A few dressed operators in place of all of T1 and T2: the valence electrons of the radical cation of hydrogen sulfide with its S–H2 and S–H3 bonds stretched to 2.85 Å

H₂S⁺, the radical cation of hydrogen sulfide (SMILES S), with its S–H2 and S–H3 bonds stretched from 1.36 to 2.85 Å. We keep 7 electrons in 6 atom-centred combinations of ROHF/cc-pVDZ orbitals of the doublet, and freeze the other 10. They are 1 = s(S), 2 = p(S→H2), 3 = s(H2), 4 = p(S→H3), 5 = s(H3), 6 = px(S).

H = Σ h_pq E_pq + ½ Σ (pq|rs)(E_pq E_rs − δ_qr E_ps), where E_pq = a_p†a_q + b_p†b_q, and a and b annihilate up and down electrons. Our bounds are for this finite model, defined by these rounded integrals, with h_pq = h_qp, (pq|rs) = (qp|rs) = (rs|pq) and all others zero. All energies are in millihartree.
h11 = −3471, h22 = −2910, h33 = −1739, h44 = −2910, h55 = −1739, h66 = −2945, h12 = −78, h13 = −10, h14 = −78, h15 = −10, h23 = −7, h24 = −8, h25 = −2, h34 = −2, h35 = −1, h45 = −7
(11|11) = 539, (11|22) = 471, (11|33) = 180, (11|44) = 471, (11|55) = 180, (11|66) = 491, (22|22) = 474, (22|33) = 210, (22|44) = 417, (22|55) = 179, (22|66) = 428, (33|33) = 662, (33|44) = 179, (33|55) = 128, (33|66) = 181, (44|44) = 474, (44|55) = 210, (44|66) = 428, (55|55) = 662, (55|66) = 181, (66|66) = 496
(12|12) = 98, (14|14) = 98, (16|16) = 107, (23|23) = 3, (24|24) = 27, (26|26) = 27, (45|45) = 3, (46|46) = 27
(11|12) = −16, (11|14) = −16, (11|23) = −9, (11|24) = −3, (11|25) = 1, (11|34) = 1, (11|45) = −9, (22|12) = 23, (22|14) = 3, (22|15) = −1, (22|23) = −5, (22|24) = 2, (22|45) = −6, (33|12) = 33, (33|13) = −6, (33|14) = −1, (33|23) = −9, (33|24) = 3, (33|25) = 1, (33|34) = −1, (33|35) = −1, (44|12) = 3, (44|13) = −1, (44|14) = 23, (44|23) = −6, (44|24) = 2, (44|45) = −5, (55|12) = −1, (55|14) = 33, (55|15) = −6, (55|24) = 3, (55|25) = −1, (55|34) = 1, (55|35) = −1, (55|45) = −9, (66|12) = 4, (66|13) = −1, (66|14) = 4, (66|15) = −1, (66|23) = −7, (66|45) = −7
(12|13) = −5, (12|14) = −2, (12|23) = 5, (12|24) = 6, (12|25) = −1, (14|15) = −5, (14|24) = 6, (14|34) = −1, (14|45) = 5, (16|26) = 7, (16|36) = −1, (16|46) = 7, (16|56) = −1, (24|25) = −1, (24|34) = −1, (26|36) = −1, (26|46) = 1, (46|56) = −1

Can we bound the energy E of the lowest doublet to within 1.5 with a few well-chosen sums of cubic operators? The variational 2-RDM (two-electron reduced density matrix) lower bound, or bootstrap, is a semidefinite program. Its unknowns are the one- and two-body moments (expectation values), and it minimizes ⟨H⟩ under conditions that the true state meets. The moments that it finds, the minimizer, need not be those of any state. They can be taken real, and averaged over spin rotations and the changes of orbitals' signs that leave H unchanged. For an open shell, averaging over rotations makes the program smaller but the bound weaker. We start with the sum rules ⟨N⟩ = 7, ⟨E_pq N⟩ = 7⟨E_pq⟩ and ⟨S²⟩ = ¾, and with ⟨O†O⟩ ≥ 0 for every O that removes two electrons (the P condition), adds two (Q) or moves one (G). The three-index conditions T1 and T2 are large, so we impose them only on a few chosen operators, such as eigenvectors of their matrices at the current minimizer. Each can give a separate inequality, or a row of a small matrix, which covers their combinations too. At each step we try further conditions, shortlist them by their results, and from that list keep the cheapest that meets the target, or else the cheapest that gains at least half as much as the best.

For orbital 1, say, α1 = a1†a1, β1 = b1†b1, α1′ = 1 − α1, n1 = E11, m1 = 2 − n1, q1 = n1 − 1, S1 is its spin, and s1 projects on single occupation. A configuration lists the number of electrons in each orbital. The upper bound comes from a truncated configuration-interaction (CI) trial state, here CI in the configurations 211111, 211201, 220111, 220201, 202111, 211021, 121111, 111211, 202201, 220021, 121201 and 120211, at −12941.36. Its main configurations, with their weights rounded down, are 211111 78.7%, 211201 9.4%, 220111 9.4%, 220201 0.60%, 202111 0.40%, 211021 0.40%. We build several such states with the help of full CI, which is affordable here, and pick one with a small error. Full CI also guides the search, by showing how much is left to gain. Numbers are computed in floating point unless they are called proved. Proved bounds are rounded outwards. Unproved energies and gains can be off by 1 in their last digit, as we round them so that they add up. Working uses the printed numbers, an expectation value given without working uses the unrounded moments, and a 0 may be a small number rounded.

Step 1. P, Q and G give −12949.03, which leaves a gap of 7.67. We show a few of the moments, rounded, in units of 10⁻⁴. We mostly pick ones that differ a lot from the trial state's, or that a test below depends on.
moment | meaning | trial state | minimizer
S2·S3 | spin correlation of p(S→H2) and s(H2) | −4711 | −6182
S2·S5 | spin correlation of p(S→H2) and s(H3) | −2571 | −1509
S3·S6 | spin correlation of s(H2) and px(S) | −3387 | −2206
S4·S5 | spin correlation of p(S→H3) and s(H3) | −4711 | −6182
S5·S6 | spin correlation of s(H3) and px(S) | −3387 | −2206
E32 | an electron from p(S→H2) to s(H2) | 4584 | 5268
E54 | an electron from p(S→H3) to s(H3) | 4584 | 5268
Against the trial state, the minimizer changes the terms of H that move no electrons by +4.0. Among the others, it saves most on moving an electron from p(S→H2) to s(H2) (−4.8), then an electron from p(S→H3) to s(H3) (−4.8).

Erdahl's T1 condition is ⟨O†O + OO†⟩ ≥ 0 for any sum O of products of three annihilators. The three-body terms cancel. T2 is like T1, but for products of a creator followed by two annihilators.
We count one eigenvector for each spin multiplet, and mark the quartets with a star. T1's lowest eigenvalues are −504, −478, −393, −362, −168, −160*, −151, −150. T2's lowest eigenvalues are −800, −730, −679, −560, −503, −489, −477, −455*. The lowest eigenvector of T2 begins 0.49 a2†a6b2 − 0.49 a4†a6b4 − 0.24 a2†b6a2 + 0.24 b2†b6b2 + 0.24 a4†b6a4 − 0.24 b4†b6b4. These terms carry 71% of its weight, and on their own give ⟨O†O + OO†⟩ = 420, so the small terms are what makes it negative.

To find the numbered tests, we scan thousands of simple three-index inequalities at the minimizer, and pick a few that it breaks, favouring short ones with a large estimated gain.

(1) This tests the spins and occupations of p(S→H2), s(H2) and px(S) with the T1 operators u = a2a3b6 and v = b2a3a6, writing (u,v) for ⟨u†v + vu†⟩.
(u,u) = ⟨α2α3β6 + α2′α3′β6′⟩ = ⟨¼ + ¼ q2q3 + ¼ q2q6 + ¼ q3q6 + ⅓ S2·S3 − ⅓ S2·S6 − ⅓ S3·S6⟩ = 2500 + ¼(−1270) + ¼(−1) + ¼(−1) + ⅓(−6182) − ⅓(2058) − ⅓(−2206) ≈ 171
(v,v) = ⟨β2α3α6 + β2′α3′α6′⟩ = ⟨¼ + ¼ q2q3 + ¼ q2q6 + ¼ q3q6 − ⅓ S2·S3 − ⅓ S2·S6 + ⅓ S3·S6⟩ = 2500 + ¼(−1270) + ¼(−1) + ¼(−1) − ⅓(−6182) − ⅓(2058) + ⅓(−2206) ≈ 2821
(u,v) = ⟨−a2†b6†b2a6⟩ = ⟨⅔ S2·S6⟩ = ⅔(2058) = 1372
For O = 2u − v, (O,O) = 4(171) + 2821 − 4(1372) = −1983, which is impossible. The trial state gives 508.

T2′ extends T2 by letting each of its two squares add its own single annihilators, on any of the same orbitals, to O. Three sets in braces give the orbitals for each of O's three factors. Eigenvectors halfway to the trial state are taken at the mean of its moments and the minimizer's.
A condition's cost is its number of Lagrange multipliers: one for an equation or inequality, and r(r + 1)/2 for each spin block with r rows, which makes 2034 for P, Q and G. Its gain is the rise in the bound when we add it and solve again.
To search for good orbitals for a type of condition, we estimate the gains of many choices, solve with up to three of the most promising, and list the best. Other candidates may just take the orbitals of a numbered test. In all we solve with 13 conditions, and list 11.
condition | cost | gain
lowest T1 eigenvector | 1 | 0.95
lowest T2 eigenvector | 1 | 1.10
(1) with any coefficients | 3 | 0.95
6 lowest T1 eigenvectors as separate inequalities | 6 | 1.77
6 lowest T2 eigenvectors as separate inequalities | 6 | 2.09
6 lowest T1 eigenvectors as one matrix | 16 | 1.81
6 lowest T1 eigenvectors halfway to the trial state as one matrix | 21 | 2.11
6 lowest T2 eigenvectors as one matrix | 21 | 2.10
6 lowest T2 eigenvectors halfway to the trial state as one matrix | 21 | 2.09
T2 on {6}†{2,4}{3,5} | 46 | 1.96
T2′ on the commutators [H, a_p] | 171 | 0.00
We keep the lowest T2 eigenvector, and the gap falls to 6.57.

Step 2.
moment | meaning | trial state | minimizer
S3·S6 | spin correlation of s(H2) and px(S) | −3387 | −2160
S4·S5 | spin correlation of p(S→H3) and s(H3) | −4711 | −5340
S5·S6 | spin correlation of s(H3) and px(S) | −3387 | −2160
E32 | an electron from p(S→H2) to s(H2) | 4584 | 4956
E54 | an electron from p(S→H3) to s(H3) | 4584 | 4956

T1's lowest eigenvalues are −370, −312, −229, −179, −144, −139, −129, −114*. T2's lowest eigenvalues are −862, −577, −442, −413, −368, −366*, −310, −268*. The lowest eigenvector of T2 begins 0.48 a2†a6b2 + 0.48 a4†a6b4 + 0.29 a6†b6a6 − 0.26 a2†b6a2 − 0.26 a4†b6a4. These terms carry 68% of its weight, and on their own give ⟨O†O + OO†⟩ = 1045.

(2) This tests the spins and occupations of p(S→H3), s(H3) and px(S) with the T2 operators u = E64a5 and v = E65a4.
(u,u) = ⟨½ + ½ q4q5 − ½ q4q6 − ½ q5q6 − 2 S4·S6⟩ = 5000 + ½(−1241) − ½(−2) − ½(−2) − 2(2093) = 195.5
(v,v) = ⟨½ + ½ q4q5 − ½ q4q6 − ½ q5q6 − 2 S5·S6⟩ = 5000 + ½(−1241) − ½(−2) − ½(−2) − 2(−2160) = 8701.5
(u,v) = ⟨−¼ − ¼ q4q5 + ¼ q4q6 + ¼ q5q6 − S4·S5 + S4·S6 + S5·S6⟩ = −2500 − ¼(−1241) + ¼(−2) + ¼(−2) − (−5340) + 2093 + (−2160) ≈ 3082
For O = 5u − v, (O,O) = 25(195.5) + 8701.5 − 10(3082) = −17231, which is impossible. The trial state gives 2767.

We solve with 11 conditions, and list 10.
condition | cost | gain
(2) alone | 1 | 0.32
6 lowest T1 eigenvectors as separate inequalities | 6 | 1.22
6 lowest T2 eigenvectors as separate inequalities | 6 | 1.03
12 lowest T1 eigenvectors as separate inequalities | 12 | 1.45
6 lowest T2 eigenvectors as one matrix | 16 | 1.03
6 lowest T1 eigenvectors as one matrix | 21 | 1.30
6 lowest T1 eigenvectors halfway to the trial state as one matrix | 21 | 1.49
6 lowest T2 eigenvectors halfway to the trial state as one matrix | 21 | 1.30
6 lowest T2 eigenvectors in one matrix with those kept | 22 | 1.03
T1 on {6}{2,4}{3,5} | 46 | 1.22
We keep the 6 lowest T1 eigenvectors as separate inequalities, and the gap falls to 5.35.

Step 3.
moment | meaning | trial state | minimizer
S2·S5 | spin correlation of p(S→H2) and s(H3) | −2571 | −2008
S3·S4 | spin correlation of s(H2) and p(S→H3) | −2571 | −2008
E54 | an electron from p(S→H3) to s(H3) | 4584 | 4838
E24E52 | electrons from p(S→H3) to p(S→H2) and from p(S→H2) to s(H3) | −1536 | −1855
E53E24 | electrons from s(H2) to s(H3) and from p(S→H3) to p(S→H2) | −1148 | −1708

T1's lowest eigenvalues are −253, −183, −162, −140, −134, −127, −113, −84. T2's lowest eigenvalues are −290, −285, −236, −221, −215, −190, −190, −186.

(3) This tests the amplitude for moving two electrons from s(H2) and p(S→H3) to p(S→H2) and s(H3) with the T2 operators u = E24a5, v = E35a5 and w = E25a5.
(u,u) = ⟨½ − ½ q2q4 − ½ q2q5 + ½ q4q5 − 2 S2·S4⟩ = 849
(v,v) = ⟨½ − ½ s5 − ½ q3q5⟩ = 738
(w,w) = ⟨½ − ½ s5 − ½ q2q5⟩ = 531
(u,v) = ⟨½ E53E24⟩ = −854
(u,w) = ⟨½ E54n5 + ½ E24E52⟩ = −491
(v,w) = ⟨−½ E32q5⟩ = 141
For O = 2u + 2v + w, (O,O) = 4(849) + 4(738) + 531 + 8(−854) + 4(−491) + 4(141) = −1353, which is impossible. The trial state gives 703.

We solve with 12 conditions, and list 10.
condition | cost | gain
lowest T2 eigenvector | 1 | 0.38
6 lowest T1 eigenvectors as separate inequalities | 6 | 0.43
6 lowest T2 eigenvectors as separate inequalities | 6 | 0.54
(3) with any coefficients | 6 | 0.14
6 lowest T1 eigenvectors as one matrix | 21 | 0.58
6 lowest T1 eigenvectors halfway to the trial state as one matrix | 21 | 0.58
6 lowest T2 eigenvectors as one matrix | 21 | 0.67
6 lowest T2 eigenvectors in one matrix with those kept | 28 | 0.67
T1 on {2,3}{4,5}{4,5} | 39 | 0.63
6 lowest T1 eigenvectors in one matrix with those kept | 78 | 0.81
We keep the 6 lowest T2 eigenvectors as separate inequalities, and the gap falls to 4.81.

Step 4.
moment | meaning | trial state | minimizer
q2q3 | excess electrons in p(S→H2) times excess electrons in s(H2) | −1075 | −1195
S2·S3 | spin correlation of p(S→H2) and s(H2) | −4711 | −4971
S2·S5 | spin correlation of p(S→H2) and s(H3) | −2571 | −1975
S3·S5 | spin correlation of s(H2) and s(H3) | 1838 | 1204
E32 | an electron from p(S→H2) to s(H2) | 4584 | 4802
Against the trial state, the minimizer changes the terms of H that move no electrons by +0.6. Among the others, it saves most on moving an electron from p(S→H2) to s(H2) (−1.5), then an electron from p(S→H3) to s(H3) (−1.5), then an electron from s(S) to s(H3) (−0.8).

T1's lowest eigenvalues are −181, −168, −127, −114, −89, −68, −60, −50. T2's lowest eigenvalues are −262, −257, −254, −187, −183, −161, −149, −139*.

(4) This tests the spins and occupations of p(S→H2), s(H2) and px(S) with the T2 operators u = E62a3 and v = E63a2.
(u,u) = ⟨½ + ½ q2q3 − ½ q2q6 − ½ q3q6 − 2 S2·S6⟩ = 5000 + ½(−1195) − ½(−13) − ½(−9) − 2(2151) = 111.5
(v,v) = ⟨½ + ½ q2q3 − ½ q2q6 − ½ q3q6 − 2 S3·S6⟩ = 5000 + ½(−1195) − ½(−13) − ½(−9) − 2(−3241) = 10895.5
(u,v) = ⟨−¼ − ¼ q2q3 + ¼ q2q6 + ¼ q3q6 − S2·S3 + S2·S6 + S3·S6⟩ = −2500 − ¼(−1195) + ¼(−13) + ¼(−9) − (−4971) + 2151 + (−3241) ≈ 1674
For O = 9u − v, (O,O) = 81(111.5) + 10895.5 − 18(1674) = −10205, which is impossible. The trial state gives 1718.

We solve with 11 conditions, and list 10.
condition | cost | gain
lowest T2 eigenvector | 1 | 0.25
T2 on {6}†{2}{3} | 4 | 0.02
6 lowest T1 eigenvectors as separate inequalities | 6 | 0.54
6 lowest T2 eigenvectors as separate inequalities | 6 | 0.45
6 lowest T1 eigenvectors as one matrix | 21 | 0.59
6 lowest T2 eigenvectors as one matrix | 21 | 0.47
T2 on {4,5}†{2,3}{2,3} | 39 | 0.22
12 lowest T1 eigenvectors as one matrix | 78 | 0.66
6 lowest T1 eigenvectors in one matrix with those kept | 78 | 0.74
6 lowest T2 eigenvectors in one matrix with those kept | 91 | 0.62
We keep the 6 lowest T1 eigenvectors as separate inequalities, and the gap falls to 4.27.

Step 5.
moment | meaning | trial state | minimizer
q2q3 | excess electrons in p(S→H2) times excess electrons in s(H2) | −1075 | −1203
S2·S5 | spin correlation of p(S→H2) and s(H3) | −2571 | −2114
S3·S4 | spin correlation of s(H2) and p(S→H3) | −2571 | −2105
E54 | an electron from p(S→H3) to s(H3) | 4584 | 4875
E62E36 | electrons from p(S→H2) to px(S) and from px(S) to s(H2) | −1131 | −1542

T1's lowest eigenvalues are −178, −141, −131, −115, −66, −56, −45, −43. T2's lowest eigenvalues are −247, −206, −197, −171, −167*, −163, −161, −151. The lowest eigenvector of T2 begins 0.42 a4†a6b4 + 0.35 a6†b6a6 + 0.34 a2†a6b2 + 0.26 a3†a6b2 + 0.25 a2†a6b3. These terms carry 54% of its weight, and on their own give ⟨O†O + OO†⟩ = 970.

(5) This tests the amplitude for moving an electron from p(S→H2) to s(H2) with the T2 operators u = E62a3, v = E62a2 and w = E63a3.
(u,u) = ⟨½ + ½ q2q3 − ½ q2q6 − ½ q3q6 − 2 S2·S6⟩ = 208
(v,v) = ⟨½ − ½ s2 − ½ q2q6⟩ = 649
(w,w) = ⟨½ − ½ s3 − ½ q3q6⟩ = 607
(u,v) = ⟨−½ E32m2 − ½ E32q6 − ½ E62E36⟩ = 315
(u,w) = ⟨½ E32n3 + ½ E62E36⟩ = −348
(v,w) = ⟨½ E32²⟩ = 231
For O = 2u − v + w, (O,O) = 4(208) + 649 + 607 − 4(315) + 4(−348) − 2(231) = −1026, which is impossible. The trial state gives 104.

We solve with 12 conditions, and list 10.
condition | cost | gain
(5) alone | 1 | 0.01
6 lowest T1 eigenvectors as separate inequalities | 6 | 0.24
6 lowest T2 eigenvectors as separate inequalities | 6 | 0.14
12 lowest T1 eigenvectors as separate inequalities | 12 | 0.46
6 lowest T2 eigenvectors as one matrix | 16 | 0.16
6 lowest T1 eigenvectors as one matrix | 21 | 0.25
T2 on {6}†{2,5}{3,4} | 46 | 0.22
12 lowest T2 eigenvectors as one matrix | 67 | 0.26
6 lowest T2 eigenvectors in one matrix with those kept | 79 | 0.28
6 lowest T1 eigenvectors in one matrix with those kept | 171 | 0.75
We keep the 12 lowest T1 eigenvectors as separate inequalities, and the gap falls to 3.81.

Step 6.
moment | meaning | trial state | minimizer
S2·S5 | spin correlation of p(S→H2) and s(H3) | −2571 | −1793
S3·S5 | spin correlation of s(H2) and s(H3) | 1838 | 1020
S3·S6 | spin correlation of s(H2) and px(S) | −3387 | −3059
E32 | an electron from p(S→H2) to s(H2) | 4584 | 4855
E63E56 | electrons from s(H2) to px(S) and from px(S) to s(H3) | 2 | −1201

T1's lowest eigenvalues are −193, −126, −96, −80, −70, −62, −44, −38. T2's lowest eigenvalues are −244, −228, −192*, −187, −179, −146, −138, −127. The lowest eigenvector of T2 begins 0.46 a2†a6b2 + 0.34 a6†b6a6 + 0.25 a5†a6b4 + 0.25 a4†a6b5 − 0.25 a2†b6a2. These terms carry 51% of its weight, and on their own give ⟨O†O + OO†⟩ = 318.

(6) This tests the amplitude for moving an electron from s(H2) to s(H3) with the T1 operators u = a2a3b6, v = b2a3a6 and w = a2a5b6.
(u,u) = ⟨α2α3β6 + α2′α3′β6′⟩ = ⟨¼ + ¼ q2q3 + ¼ q2q6 + ¼ q3q6 + ⅓ S2·S3 − ⅓ S2·S6 − ⅓ S3·S6⟩ = 859
(v,v) = ⟨β2α3α6 + β2′α3′α6′⟩ = ⟨¼ + ¼ q2q3 + ¼ q2q6 + ¼ q3q6 − ⅓ S2·S3 − ⅓ S2·S6 + ⅓ S3·S6⟩ = 2109
(w,w) = ⟨α2α5β6 + α2′α5′β6′⟩ = ⟨¼ + ¼ q2q5 + ¼ q2q6 + ¼ q5q6 + ⅓ S2·S5 − ⅓ S2·S6 − ⅓ S5·S6⟩ = 2354
(u,v) = ⟨−a2†b6†b2a6⟩ = ⟨⅔ S2·S6⟩ = 1418
(u,w) = ⟨−a5†a3 + a5†a3α2 + a5†a3β6⟩ = ⟨⅙ E53q2 + ⅓ E53q6 − ⅙ E23E52 + ⅙ E63E56⟩ = −210
(v,w) = 0
For O = 7u − 5v + w, (O,O) = 49(859) + 25(2109) + 2354 − 70(1418) + 14(−210) − 10(0) = −5030, which is impossible. The trial state gives 3096.

We solve with 11 conditions, and list 10.
condition | cost | gain
lowest T2 eigenvector | 1 | 0.03
6 lowest T1 eigenvectors as separate inequalities | 6 | 0.14
6 lowest T2 eigenvectors as separate inequalities | 6 | 0.12
(6) with any coefficients | 6 | 0.01
12 lowest T1 eigenvectors as separate inequalities | 12 | 0.18
6 lowest T2 eigenvectors as one matrix | 16 | 0.13
6 lowest T1 eigenvectors as one matrix | 21 | 0.18
T2 on {6}†{4,5}{3,4,5} | 42 | 0.04
6 lowest T2 eigenvectors in one matrix with those kept | 79 | 0.24
6 lowest T1 eigenvectors in one matrix with those kept | 465 | 1.01
We keep the 6 lowest T1 eigenvectors in one matrix with those kept, and the gap falls to 2.80.

We stop here, at our limit of six steps.

These six additions cost 496, and fall short of the target. Leaving out each addition in turn would lose 0.00, 0.00, 0.00, 0.00, 0.00 and 1.01. For comparison, P, Q and G would leave 2.48 with all of T1 at a cost of 2695, or 1.81 with all of T2′ at a cost of 30201.

For the member of the multiplet with Sz = S, which S₊ annihilates, instead of the average over rotations, P, Q and G alone would cost 5772 and leave an energy gap of 4.89.

For the conditions that we kept, the Lagrange multipliers write H as a constant plus terms with nonnegative expectation values (a sum-of-squares certificate, too long to print). Rounding them and the trial state, checking in exact arithmetic and rounding the result outwards proves −12944.16 ≤ E ≤ −12941.35.
Evaluating the certificate in the trial state shows where the remaining gap is, rounded so as to add up: 0.32 in P, 0.53 in Q, 0.96 in G and 0.99 in step 6's addition. The other conditions have under 0.01 each. Full CI gives −12942.21, so 0.85 of the gap is the trial state's own error.